Temple and Lehmann bounds for the Cornell potential for charmonium in the s wave

In the continuum in three dimensions, H = −0.625∇² + V(r), in GeV and GeV⁻¹, for two quarks of mass 1.6, with V(r) = −0.6/r + 0.2r. Bound the lowest level E with ℓ = 0, using N-term polynomials in r times r e^(−0.8r) or in r² times r e^(−0.2r²) as reduced radial functions. Errors are relative to the kinetic energy.

Bounds are rounded outwards (lower ones down, upper ones up), and Temple's parameter ρ is rounded down. Errors and the gap come from the printed numbers.

Temple's bound, E ≥ ⟨H⟩ − σ²/(ρ − ⟨H⟩) with σ² = ⟨H²⟩ − ⟨H⟩², follows from (H − E)(H − ρ) ≥ 0. It needs a ρ above ⟨H⟩ and no higher than the rest of this sector's spectrum. Interval arithmetic shows V ≥ 1.0319 − 1.93125/r. That Coulomb potential, a constant plus 0.625[−b/r] with b = 3.09, adds 0.625[−b²/(2n + 2)²] to that constant for n nodes. It therefore has its second level at 1.0319 + 0.625[−(3.09/4)²] ≈ 0.6589, so take ρ = 0.65. For reference, node counting gives 0.277346182 < E < 0.277346184, with a kinetic energy near 0.413. The tables give the N-term Ritz upper bound, that state's variance and Temple bound, and Lehmann's lower bound. Brackets give errors from the middle of the node count's interval.

For u = r e^(−0.8r), Hu/u = 0.4/r − 0.4 + 0.2r. ⟨1/r⟩ = 4/5 = 0.8 and ⟨r⟩ = 15/8 = 1.875, so ⟨H⟩ ≈ 0.295000. The square is 0.16/r² − 0.32/r + 0.32 − 0.16r + 0.04r², so ⟨H²⟩ ≈ 0.204800 − 0.256000 + 0.320000 − 0.300000 + 0.187500 ≈ 0.156300 and σ² ≈ 0.069275. Temple subtracts 0.069275/0.35500 ≈ 0.1951.
With u normalized and ru added, the matrices of 1, H and H² are S ≈ [[1, 1.875], [1.875, 4.6875]], H ≈ [[0.295, 0.5875], [0.5875, 2.42969]] and G ≈ [[0.1563, 0.0489375], [0.0489375, 2.35102]]. From the unrounded entries, Ritz's equation is λ² − 1.37333λ + 0.317100 ≈ 0. Lehmann's bound, the best Temple bound in the span, is the root below ρ of det(G − ρH − λ(H − ρS)), here λ² − 3.74865λ + 0.770480 ≈ 0.
N | Ritz | its σ² | its Temple bound | Lehmann
1 | 0.295 (4.3%) | 0.0693 | 0.099 (43%) | 0.099 (43%)
2 | 0.294 (4.0%) | 0.0918 | 0.036 (58%) | 0.218 (14%)
3 | 0.2806 (0.79%) | 0.0104 | 0.252 (6.1%) | 0.2697 (1.9%)
4 | 0.27751 (0.040%) | 0.00158 | 0.2732 (1.0%) | 0.2758 (0.37%)
6 | 0.277395 (0.012%) | 0.000518 | 0.2760 (0.33%) | 0.27700 (0.084%)
8 | 0.27734693 (0.00018%) | 0.0000273 | 0.277273 (0.018%) | 0.277331 (0.0037%)
At N = 8 (60 ms), the Ritz state's innermost 1% of probability carries 86% of σ², and its outermost 1% carries 2%. The node count's ρ = 0.938 would take Lehmann's bound to 0.2773430 (0.00077%).

For u = r e^(−0.2r²), Hu/u = −0.6/r + 0.75 + 0.2r − 0.1r². ⟨1/r⟩ = 0.4√10/√π ≈ 0.7136496, ⟨r⟩ = √10/√π ≈ 1.784124 and ⟨r²⟩ = 15/4 = 3.75, so ⟨H⟩ ≈ 0.303635. The square is 0.36/r² − 0.9/r + 0.3225 + 0.42r − 0.11r² − 0.04r³ + 0.01r⁴, so ⟨H²⟩ ≈ 0.2880000 − 0.6422847 + 0.3225000 + 0.7493321 − 0.4125000 − 0.3568248 + 0.2343750 ≈ 0.182598 and σ² ≈ 0.09040. Temple subtracts 0.09040/0.3464 ≈ 0.2610.
Adding r²u gives S ≈ [[1, 3.75], [3.75, 23.4375]], H ≈ [[0.303635, 1.1824], [1.1824, 14.4739]] and G ≈ [[0.182598, 0.550562], [0.550562, 13.4356]]. From the unrounded entries, Ritz's equation is λ² − 1.35705λ + 0.319649 ≈ 0. Lehmann's is λ² − 1.47194λ + 0.0815559 ≈ 0.
N | Ritz | its σ² | its Temple bound | Lehmann
1 | 0.304 (6.5%) | 0.0904 | 0.042 (57%) | 0.042 (57%)
2 | 0.304 (6.5%) | 0.0926 | 0.036 (58%) | 0.057 (53%)
3 | 0.288 (2.6%) | 0.0787 | 0.070 (50%) | 0.117 (39%)
4 | 0.2860 (2.1%) | 0.0774 | 0.073 (49%) | 0.117 (39%)
6 | 0.2822 (1.2%) | 0.0699 | 0.092 (45%) | 0.134 (35%)
8 | 0.2806 (0.79%) | 0.0643 | 0.106 (41%) | 0.144 (32%)
At N = 8 (60 ms), the Ritz state's innermost 1% of probability carries 82% of σ², and its outermost 1% carries 1%.

With ρ = 0.65, the tables give at best 0.277331 ≤ E ≤ 0.27734693, a gap of 0.0039%.